A sum of squares for a Heisenberg magnet on a graph of six sites and six bonds

Site i has spin sᵢ and spin vector Sᵢ (ħ = 1). Enclose the lowest eigenvalue E₀ of
  (a) H = S₁·S₂ + 2S₁·S₃ + 4S₂·S₄ + S₃·S₅ + 4S₄·S₅ + 2S₄·S₆, with all spins 1/2
  (b) H = 2S₁·S₂ + 4S₁·S₃ + 4S₂·S₄ + 2S₃·S₅ + 4S₄·S₅ + 3S₄·S₆, with all spins 1/2

Bounds are rounded outwards (lower ones down, upper ones up). Percentages come from the rounded numbers as printed.

(a) The aim is to write the energy as a constant plus squares A†A, whose means cannot be negative. Write [i j] for 4Sᵢ·Sⱼ. For spins ½, [i j]² = 3 − 2[i j] and [i j][j k] + [j k][i j] = 2[i k]. H is unchanged by the site permutation (1 3)(2 5). Average the ground state over the group that this generates, and write ≃ between operators that then have equal means. Let K = 4H ≃ 2[1 2] + 2[1 3] + 8[2 4] + 2[4 6], and take
  A₁ = 4[1 2] + 2[1 3] + 6[2 3] + 5[2 5] − 2[3 5]
    A₁² = 255 − 8[1 2] − 76[2 3] + 40[1 3] + 32[1 5] − 16[1 2][3 5] + 20[1 3][2 5] + 52[3 5] − 74[2 5] ≃ 255 + 44[1 2] − 44[1 5] + 40[1 3] − 16[1 2][3 5] + 20[1 3][2 5] − 74[2 5]
  A₂ = 10 + [1 2] + 3[1 3] − [2 5] + 2[3 5]
    A₂² = 145 + 18[1 2] + 42[1 3] − 22[2 5] + 32[3 5] + 2[2 3] + 10[1 5] + 4[1 2][3 5] − 6[1 3][2 5] ≃ 145 + 50[1 2] + 42[1 3] − 22[2 5] + 12[1 5] + 4[1 2][3 5] − 6[1 3][2 5]
  A₃ = 9 + 3[2 4] + 2[4 5] + [4 6]
    A₃² = 123 + 36[2 4] + 28[4 5] + 16[4 6] + 12[2 5] + 6[2 6] + 4[5 6] ≃ 123 + 64[2 4] + 16[4 6] + 12[2 5] + 10[2 6]
Let W = A₁² + 4A₂² + 15A₃², and compare it with the energy term by term:
operator | coefficient in W | in 120K
[1 2] | 44 + 4·50 = 244 | 240
[1 3] | 40 + 4·42 = 208 | 240
[2 4] | 15·64 = 960 | 960
[4 6] | 15·16 = 240 | 240
[1 5] | −44 + 4·12 = 4 | 0
[1 2][3 5] | −16 + 4·4 = 0 | 0
[1 3][2 5] | 20 + 4·(−6) = −4 | 0
[2 5] | −74 + 4·(−22) + 15·12 = 18 | 0
[2 6] | 15·10 = 150 | 0
1 | 255 + 4·145 + 15·123 = 2680 | 0
So 120K ≃ W − 2680 − 4[1 2] + 32[1 3] − 4[1 5] + 4[1 3][2 5] − 18[2 5] − 150[2 6]. As ⟨W⟩ ≥ 0 and each bracket is −3 or 1, 4E₀ ≥ (−2680 − 4 − 96 − 4 − 12 − 18 − 150)/120 = −247/10 = −24.7.

For an upper bound, take the state with
  S₂ + S₅ (spin 1) and S₄ coupled to spin 1/2 up, with scalar product −1 and ⟨S₂ᶻ⟩ = ⟨S₅ᶻ⟩ = 1/3, ⟨S₄ᶻ⟩ = −1/6
  the singlet S₁·S₃ = −3/4
  S₆ᶻ = 1/2
In a group of sites at its largest spin p, Sᵢ acts as sᵢ/p times the group's spin, and an inner bond gives sᵢsⱼ. The moments follow from a rule: if spins p and q are coupled to total spin S with Sᶻ = S, the first has the mean z component [S(S+1) + p(p+1) − q(q+1)]/(2S + 2). A bond between separate factors of the state gives ⟨Sᵢᶻ⟩⟨Sⱼᶻ⟩. This gives ⟨H⟩ = 2·(−3/4) + 4·(−1/2) + 4·(−1/2) + 2·(−1/6)·(1/2) = −17/3 ≤ −5.6666.

Hence −6.175 ≤ E₀ ≤ −5.6666, a gap of 9.0% of the trial energy's depth below the spectrum's mean (at 0). Numerically (uncertified) E₀ ≈ −5.8723, so the lower bound has 60% of the slack.

(b) Average as before. Let K = 4H ≃ 4[1 2] + 4[1 3] + 8[2 4] + 3[4 6], and take
  A₁ = 11 + 3[2 4] + 3[4 5] + 2[4 6]
    A₁² = 187 + 48[2 4] + 48[4 5] + 36[4 6] + 18[2 5] + 12[2 6] + 12[5 6] ≃ 187 + 96[2 4] + 36[4 6] + 18[2 5] + 24[2 6]
  A₂ = 7 + 2[1 2] + 2[1 3] − 2[1 5] − [2 5]
    A₂² = 88 + 24[1 2] + 20[1 3] − 40[1 5] − 24[2 5] + 8[2 3] − 8[3 5] − 4[1 3][2 5] ≃ 88 + 16[1 2] + 20[1 3] − 32[1 5] − 24[2 5] − 4[1 3][2 5]
  A₃ = 7 + 2[1 3] + 2[1 5] + [2 5] + 2[3 5]
    A₃² = 88 + 28[1 3] + 28[1 5] + 12[2 5] + 28[3 5] + 4[1 3][2 5] + 4[1 2] + 4[2 3] ≃ 88 + 28[1 3] + 32[1 5] + 12[2 5] + 32[1 2] + 4[1 3][2 5]
Let W = A₁² + A₂² + A₃²:
operator | in W | in 12K
[1 2] | 16 + 32 = 48 | 48
[1 3] | 20 + 28 = 48 | 48
[2 4] | 96 | 96
[4 6] | 36 | 36
[2 5] | 18 − 24 + 12 = 6 | 0
[2 6] | 24 | 0
[1 5] | −32 + 32 = 0 | 0
[1 3][2 5] | −4 + 4 = 0 | 0
1 | 187 + 88 + 88 = 363 | 0
So 12K ≃ W − 363 − 6[2 5] − 24[2 6]. Thus 4E₀ ≥ (−363 − 6 − 24)/12 = −131/4 = −32.75.

For an upper bound, take the state with
  S₂ + S₅ + S₆ (spin 3/2) and S₄ coupled to spin 1 up, with scalar product −5/4 and ⟨S₂ᶻ⟩ = ⟨S₅ᶻ⟩ = ⟨S₆ᶻ⟩ = 5/12, ⟨S₄ᶻ⟩ = −1/4
  the singlet S₁·S₃ = −3/4
This gives ⟨H⟩ = 4·(−3/4) + 4·(−5/12) + 4·(−5/12) + 3·(−5/12) = −91/12 ≤ −7.5833.

Hence −8.1875 ≤ E₀ ≤ −7.5833, a gap of 8.0% of the trial energy's depth below the spectrum's mean (at 0). Numerically E₀ ≈ −7.7561, so the lower bound has 71% of the slack.